Covering a molecule with small reduced density matrices: 8 electrons in 7 orbitals of thioketene with its C2–S bond stretched to 4.00 Å

Thioketene (C₂H₂S, SMILES C=C=S, with its heavy atoms numbered from the left), with its C2–S bond stretched from 1.56 to 4.00 Å. It lies in the yz plane. Bond lengths in Å: C1–C2 1.29. We keep 8 electrons in 7 atom-centred combinations of RHF/def2-SVP orbitals, and freeze the other 22. They are 1 = sp(C2), 2 = px(C1), 3 = px(C2), 4 = py(S), 5 = px(S), 6 = py(C2), 7 = pz(S).

H = Σ h_pq E_pq + ½ Σ (pq|rs)(E_pq E_rs − δ_qr E_ps), where E_pq = a_p†a_q + b_p†b_q, and a and b annihilate up and down electrons. Our bounds are for this finite model, defined by these rounded integrals, with h_pq = h_qp, (pq|rs) = (qp|rs) = (rs|pq) and all others zero. All energies are in millihartree.
h11 = −2463, h22 = −1695, h33 = −2235, h44 = −2190, h55 = −2190, h66 = −2200, h77 = −2219, h17 = 4, h23 = −128, h25 = 1
(11|11) = 634, (11|22) = 281, (11|33) = 548, (11|44) = 145, (11|55) = 145, (11|66) = 549, (11|77) = 156, (22|22) = 605, (22|33) = 341, (22|44) = 98, (22|55) = 98, (22|66) = 339, (22|77) = 101, (33|33) = 620, (33|44) = 129, (33|55) = 129, (33|66) = 552, (33|77) = 136, (44|44) = 477, (44|55) = 424, (44|66) = 128, (44|77) = 425, (55|55) = 478, (55|66) = 128, (55|77) = 425, (66|66) = 610, (66|77) = 136, (77|77) = 479
(12|12) = 3, (13|13) = 80, (16|16) = 84, (23|23) = 7, (26|26) = 2, (36|36) = 31, (45|45) = 27, (47|47) = 27, (57|57) = 27
(11|17) = −2, (11|23) = −19, (22|23) = −11, (33|17) = −2, (33|23) = −10, (44|17) = −4, (44|23) = −1, (44|35) = −1, (44|46) = −1, (55|17) = −4, (55|23) = −1, (55|35) = −1, (55|46) = −1, (66|17) = −2, (66|23) = −12, (77|17) = −5, (77|23) = −1, (77|35) = −1, (77|46) = −1
(12|13) = −10, (13|57) = 1, (14|47) = −1, (15|57) = −1, (16|47) = 1, (26|36) = −2

We want to raise a lower bound on the energy E of the lowest singlet by treating small clusters of orbitals exactly. Which clusters should they be, and how much does it matter that they agree where they overlap? The variational 2-RDM (two-electron reduced density matrix) lower bound, or bootstrap, is a semidefinite program. Its unknowns are the one- and two-body moments (expectation values), and it minimizes ⟨H⟩ under conditions that the true state meets. The moments that it finds, the minimizer, need not be those of any state. They can be taken real, and averaged over spin rotations and the changes of orbitals' signs that leave H unchanged. We start with the sum rules ⟨N⟩ = 8, ⟨E_pq N⟩ = 8⟨E_pq⟩ and ⟨S²⟩ = 0, and with ⟨O†O⟩ ≥ 0 for every O that removes two electrons (the P condition), adds two (Q) or moves one (G). At each step we try several further conditions, and keep the cheapest that gains at least two thirds as much as the best.

For orbital 1, say, n1 = E11, m1 = 2 − n1, q1 = n1 − 1, S1 is its spin, and z1, s1 and d1 project on zero, single and double occupation. A configuration lists the number of electrons in each orbital. The upper bound comes from a truncated configuration-interaction (CI) trial state, here CI with at most two singly occupied orbitals, at −10665.362. Its main configurations, with their weights rounded down, are 2112200 47.6%, 2202200 13.8%, 2112002 10.4%, 2022200 8.9%, 2110202 7.9%, 2202002 3.1%. We build several such states with the help of full CI, which is affordable here, and pick one with a small error. Full CI also guides the search, by showing how much is left to gain. Numbers are computed in floating point unless they are called proved. Proved bounds are rounded outwards. Unproved energies and gains can be off by 1 in their last digit, as we round them so that they add up. Working uses the printed numbers, an expectation value given without working uses the unrounded moments, and a 0 may be a small number rounded.

Step 1. P, Q and G give −10671.838, which leaves a gap of 6.476. We show a few of the moments, rounded, in units of 10⁻⁴. We mostly pick ones that differ a lot from the trial state's, or that a test below depends on.
moment | meaning | trial state | minimizer
s7 | pz(S) singly occupied | 2 | 1287
z1 | sp(C2) empty | 231 | 353
z5 | px(S) empty | 1583 | 1291
S1·S3 | spin correlation of sp(C2) and px(C2) | 0 | 253
S6·S7 | spin correlation of py(C2) and pz(S) | 0 | −456
E31² | a pair from sp(C2) to px(C2) | −386 | −752
E61² | a pair from sp(C2) to py(C2) | −2868 | −3216
Against the trial state, the minimizer changes the terms of H that move no electrons by −11.38. Among the others, it saves most on moving a pair from sp(C2) to px(C2) (−2.93), then a pair from sp(C2) to py(C2) (−2.92), then an electron from sp(C2) to pz(S) (−2.50).

Erdahl's T1 condition is ⟨O†O + OO†⟩ ≥ 0 for any sum O of products of three annihilators. The three-body terms cancel. T2 is like T1, but for products of a creator followed by two annihilators. The negative eigenvalues of the whole T1 matrix, over spin orbitals, add up to −7152 in those units, with most weight on products of the orbitals 167 (23%), 235 (9%), 136 (8%) and 123 (7%). Those of T2 add up to −37301, led by 5†16 (4%), 7†23 (4%), 1†15 (2%) and 1†17 (2%).

To find the numbered tests, we scan thousands of simple inequalities at the minimizer, and pick a few that it breaks, favouring short ones with a large estimated gain.

(1) X = m4 + m5 − q7, or 5 less the electrons in py(S), px(S) and pz(S), takes integer values, so X² ≥ X.
⟨X⟩ = ⟨m4 + m5 − q7⟩ = 2284 + 3753 − (−3710) = 9747
⟨X²⟩ = ⟨1 + m4 + m5 + 2 z4 + 2 z5 − s7 + 2 m4m5 − 2 m4q7 − 2 m5q7⟩ = 10000 + 2284 + 3753 + 2(1046) + 2(1291) − 1287 + 2(3) − 2(2186) − 2(2737) = 9584
⟨½X(X − 1)⟩ = ½(9584) − ½(9747) = −81.5, which is impossible. The trial state gives 0.5.

(2) The spin of px(C2) can couple to sp(C2) only while that holds one electron, and S1·S3 is −¾ in a singlet and ¼ in a triplet. So S1·S3 ≤ ¼ s1.
⟨¼ s1 − S1·S3⟩ = ¼(457) − 253 ≈ −139, which is impossible. The trial state gives 0.4.

We can ask that a few orbitals have a positive reduced density matrix, with only the electron numbers and spins that the other orbitals can complete. Its higher moments are new unknowns, shared with any other condition on those orbitals.
A condition's cost is its number of Lagrange multipliers: one for an equation or inequality, and r(r + 1)/2 for each spin block with r rows, which makes 3724 for P, Q and G. Its least eigenvalue is that of its matrix at the current minimizer, in the moments' units, with a row for each distinct product of operators. Its gain is the rise in the bound when we add it and solve again. A density matrix has a row for each allowed state. Higher moments are chosen to make the least eigenvalue as large as possible, even where kept conditions share them.
We rank the small sets of orbitals by an estimate of their gain, and try the leading ones and a few others.
condition | cost | least eigenvalue | gain
density matrix of {1,3} | 15 | −70 | 1.245
density matrix of {1,2,3} | 105 | −19 | 4.473
density matrix of {1,3,6} | 105 | −17 | 1.818
density matrix of {1,4,7} | 105 | −6.6 | 0.017
density matrix of {2,3,6} | 105 | −23 | 3.431
density matrix of {4,5,7} | 105 | −0.73 | 0.471
We keep the density matrix of {1,2,3}, and the gap falls to 2.003.

T2′ extends T2 by letting each of its two squares add its own single annihilators, on any of the same orbitals, to O. Braces limit O to some orbitals. Doublet or quartet limits O to that spin. Occupation probabilities are only the diagonal of a density matrix: each pattern of up and down electrons on the orbitals gets a nonnegative probability. Three-positivity is ⟨O†O⟩ ≥ 0 for every O with terms of degree one and three, with the three-body moments as new unknowns.
How much of that density matrix was needed? Each of these follows from it, and is tried in its place.
condition | cost | least eigenvalue | gain | part of its gain
occupation probabilities of {1,2,3} | 36 | −0.87 | 0.044 | 1%
T1 on {1,2,3} | 37 | −118 | 1.925 | 43%
quartet T2 on {1,2,3} | 45 | −56 | 0.134 | 3%
density matrices of {1,2}, {1,3} and {2,3} | 45 | −70 | 1.688 | 38%
T2′ on {1,2,3} | 606 | −339 | 3.871 | 87%
T1 on {1,2,3} plus T2′ on {1,2,3} | 643 | – | 4.053 | 91%
three-positivity on {1,2,3} | 1094 | −254 | 4.444 | 99%

Step 2.
moment | meaning | trial state | minimizer
s7 | pz(S) singly occupied | 2 | 338
m1q7 | holes in sp(C2) times excess electrons in pz(S) | −197 | 460
q3q7 | excess electrons in px(C2) times excess electrons in pz(S) | 267 | 842
S1·S7 | spin correlation of sp(C2) and pz(S) | −1 | −77
E71 | an electron from sp(C2) to pz(S) | 82 | 788

(3) The spin of sp(C2) can't pair fully with px(C1) and pz(S) at once. They have spin j ≤ 1, and its product with a spin ½ is at least −(j + 1)/2. So S1·(S2 + S7) ≥ −s1.
⟨s1 + S1·S2 + S1·S7⟩ = 60 + (−12) + (−77) = −29, which is impossible. The trial state gives 0.4.

(4) An odd number of electrons in px(C1), px(C2) and pz(S) leaves a net spin. With Y = q2 + q3 − q7 and T = S2 + S3 − S7, Y + 2Tz is odd, so its square is at least 1, and averaging over rotations gives 3Y² + 4T² ≥ 3.
⟨Y²⟩ = ⟨3 − s2 − s3 − s7 + 2 q2q3 − 2 q2q7 − 2 q3q7⟩ = 30000 − 6761 − 6746 − 338 + 2(−3182) − 2(50) − 2(842) = 8007
⟨T²⟩ = ⟨¾ s2 + ¾ s3 + ¾ s7 + 2 S2·S3 − 2 S2·S7 − 2 S3·S7⟩ = ¾(6761) + ¾(6746) + ¾(338) + 2(−5050) − 2(3) − 2(−28) ≈ 334
⟨3Y² + 4T² − 3⟩ = 3(8007) + 4(334) − 30000 = −4643, which is impossible. The trial state gives 362.

An independent density matrix keeps its higher moments to itself, which matters only if it has two or more orbitals in common with another.
condition | cost | least eigenvalue | gain if independent | gain
density matrix of {1,2,7} | 105 | −2.1 | 0.023 | 0.023
density matrix of {1,3,6} | 105 | −0.51 | 0.030 | 0.134
density matrix of {1,4,7} | 105 | −7.2 | – | 0.058
density matrix of {1,5,7} | 105 | −8.2 | – | 0.066
density matrix of {2,3,6} | 105 | −1.0 | 0.114 | 0.121
density matrix of {2,3,7} | 105 | −16 | 0.182 | 0.182
We keep the density matrix of {2,3,7}, and the gap falls to 1.821.

Step 3.
moment | meaning | trial state | minimizer
s7 | pz(S) singly occupied | 2 | 246
m1q7 | holes in sp(C2) times excess electrons in pz(S) | −197 | 457
S1·S7 | spin correlation of sp(C2) and pz(S) | −1 | −67
E71 | an electron from sp(C2) to pz(S) | 82 | 776
E61² | a pair from sp(C2) to py(C2) | −2868 | −2968

The negative eigenvalues of T1 add up to −1757, led by 156 (21%), 234 (12%), 167 (8%) and 237 (7%). Those of T2 add up to −13049, led by 4†17 (4%), 5†17 (4%), 7†56 (3%) and 1†17 (3%).

(5) An odd number of electrons in sp(C2), py(C2) and pz(S) leaves a net spin. With Y = m1 − n6 − q7 and T = S1 + S6 + S7, Y + 2Tz is odd, so 3Y² + 4T² ≥ 3.
⟨Y²⟩ = ⟨1 + m1 + n6 + 2 z1 + 2 d6 − s7 − 2 m1n6 − 2 m1q7 + 2 n6q7⟩ = 10000 + 554 + 470 + 2(248) + 2(229) − 246 − 2(920) − 2(457) + 2(378) = 9734
⟨T²⟩ = ⟨¾ s1 + ¾ s6 + ¾ s7 + 2 S1·S6 + 2 S1·S7 + 2 S6·S7⟩ = ¾(59) + ¾(13) + ¾(246) + 2(3) + 2(−67) + 2(−8) = 94.5
⟨3Y² + 4T² − 3⟩ = 3(9734) + 4(94.5) − 30000 = −420, which is impossible. The trial state gives 356.

condition | cost | least eigenvalue | gain if independent | gain
density matrix of {1,3,6} | 105 | −0.51 | 0.033 | 0.156
density matrix of {1,4,7} | 105 | −6.9 | – | 0.019
density matrix of {1,6,7} | 105 | −4.8 | – | 0.215
density matrix of {2,3,6} | 105 | −0.84 | 0.102 | 0.108
density matrix of {2,4,5} | 105 | −0.03 | – | 0.000
density matrix of {5,6,7} | 105 | −5.2 | – | 0.011
We keep the density matrix of {1,6,7}, and the gap falls to 1.606.

Step 4.
moment | meaning | trial state | minimizer
d6 | py(C2) doubly occupied | 212 | 221
s7 | pz(S) singly occupied | 2 | 195
S3·S6 | spin correlation of px(C2) and py(C2) | 0 | 6
S5·S7 | spin correlation of px(S) and pz(S) | 0 | −82
E71 | an electron from sp(C2) to pz(S) | 82 | 757
Against the trial state, the minimizer changes the terms of H that move no electrons by −0.29. Among the others, it saves most on moving an electron from sp(C2) to pz(S) (−1.92).

(6) W = S6·S7 − 3 S3·S6 vanishes unless py(C2) has an unpaired electron. If only orbital 7 has one too, W ≥ −¾, and if only 3 has, W ≥ −¾. If both have, W is −½ in the quartet and ½ ± ½√13 in the doublets. So, rounding down, W ≥ −(11/8) s6.
⟨(11/8) s6 + S6·S7 − 3 S3·S6⟩ = (11/8)(11) + (−6) − 3(6) ≈ −8.9, which is impossible. The trial state gives 0.1.

condition | cost | least eigenvalue | gain if independent | gain
density matrix of {1,2,5} | 105 | 0.58 | 0.000 | 0.000
density matrix of {1,3,6} | 105 | −0.43 | 0.027 | 0.184
density matrix of {2,3,6} | 105 | −0.69 | 0.084 | 0.088
density matrix of {2,5,6} | 105 | −1.7 | – | 0.004
density matrix of {3,4,6} | 105 | −0.46 | – | 0.013
density matrix of {3,6,7} | 105 | −0.43 | 0.013 | 0.013
We keep the density matrix of {1,3,6}, and the gap falls to 1.422.

Step 5.
moment | meaning | trial state | minimizer
s7 | pz(S) singly occupied | 2 | 173
q2n6 | excess electrons in px(C1) times electrons in py(C2) | 11 | −30
q3n6 | excess electrons in px(C2) times electrons in py(C2) | −16 | −38
S5·S7 | spin correlation of px(S) and pz(S) | 0 | −75
E71 | an electron from sp(C2) to pz(S) | 82 | 748

The negative eigenvalues of T1 add up to −807, led by 167 (18%), 235 (12%), 136 (11%) and 156 (9%). Those of T2 add up to −5926, led by 1†17 (4%), 5†16 (4%), 1†15 (4%) and 1†23 (3%).

(7) An odd number of electrons in px(C1), px(C2) and py(C2) leaves a net spin. With Y = q2 + q3 + n6 − 1 and T = S2 + S3 − S6, Y + 2Tz is odd, so 3Y² + 4T² ≥ 3.
⟨Y²⟩ = ⟨3 − 2 q2 − 2 q3 − n6 − s2 − s3 + 2 d6 + 2 q2q3 + 2 q2n6 + 2 q3n6⟩ = 30000 − 2(709) − 2(−692) − 461 − 6756 − 6749 + 2(218) + 2(−3190) + 2(−30) + 2(−38) = 9920
⟨T²⟩ = ⟨¾ s2 + ¾ s3 + ¾ s6 + 2 S2·S3 − 2 S2·S6 − 2 S3·S6⟩ = ¾(6756) + ¾(6749) + ¾(25) + 2(−5053) − 2(12) − 2(3) = 11.5
⟨3Y² + 4T² − 3⟩ = 3(9920) + 4(11.5) − 30000 = −194, which is impossible. The trial state gives 1.6.

condition | cost | least eigenvalue | gain if independent | gain
density matrix of {2,3,6} | 105 | −1.2 | 0.091 | 0.153
density matrix of {2,4,6} | 105 | −0.77 | – | 0.015
density matrix of {2,5,6} | 105 | −1.6 | – | 0.013
density matrix of {3,4,6} | 105 | 0.02 | 0.000 | 0.002
The last addition has raised the gain of the density matrix of {2,3,6} from 0.088 to 0.153. We keep the density matrix of {2,3,6}, and the gap falls to 1.269.

These five additions cost 525. Leaving out each addition in turn would lose 0.733, 0.006, 0.238, 0.249 and 0.153. For comparison, P, Q and G would leave 1.113 with the density matrices of all triples at a cost of 3675, or 1.847 with all of T1 at a cost of 6958, or 0.935 with all of T2′ at a cost of 74781.

For the conditions that we kept, the Lagrange multipliers write H as a constant plus terms with nonnegative expectation values (a sum-of-squares certificate, too long to print). Rounding them and the trial state, checking in exact arithmetic and rounding the result outwards proves −10666.632 ≤ E ≤ −10665.361.
Evaluating the certificate in the trial state shows where the remaining gap is, rounded so as to add up: 0.007 in P, 0.039 in Q, 0.833 in G, 0.058 in the density matrix of {1,2,3}, 0.008 in the density matrix of {2,3,7}, 0.306 in the density matrix of {1,6,7}, 0.007 in the density matrix of {1,3,6} and 0.011 in the density matrix of {2,3,6}. Full CI gives −10666.210, so 0.848 of the gap is the trial state's own error.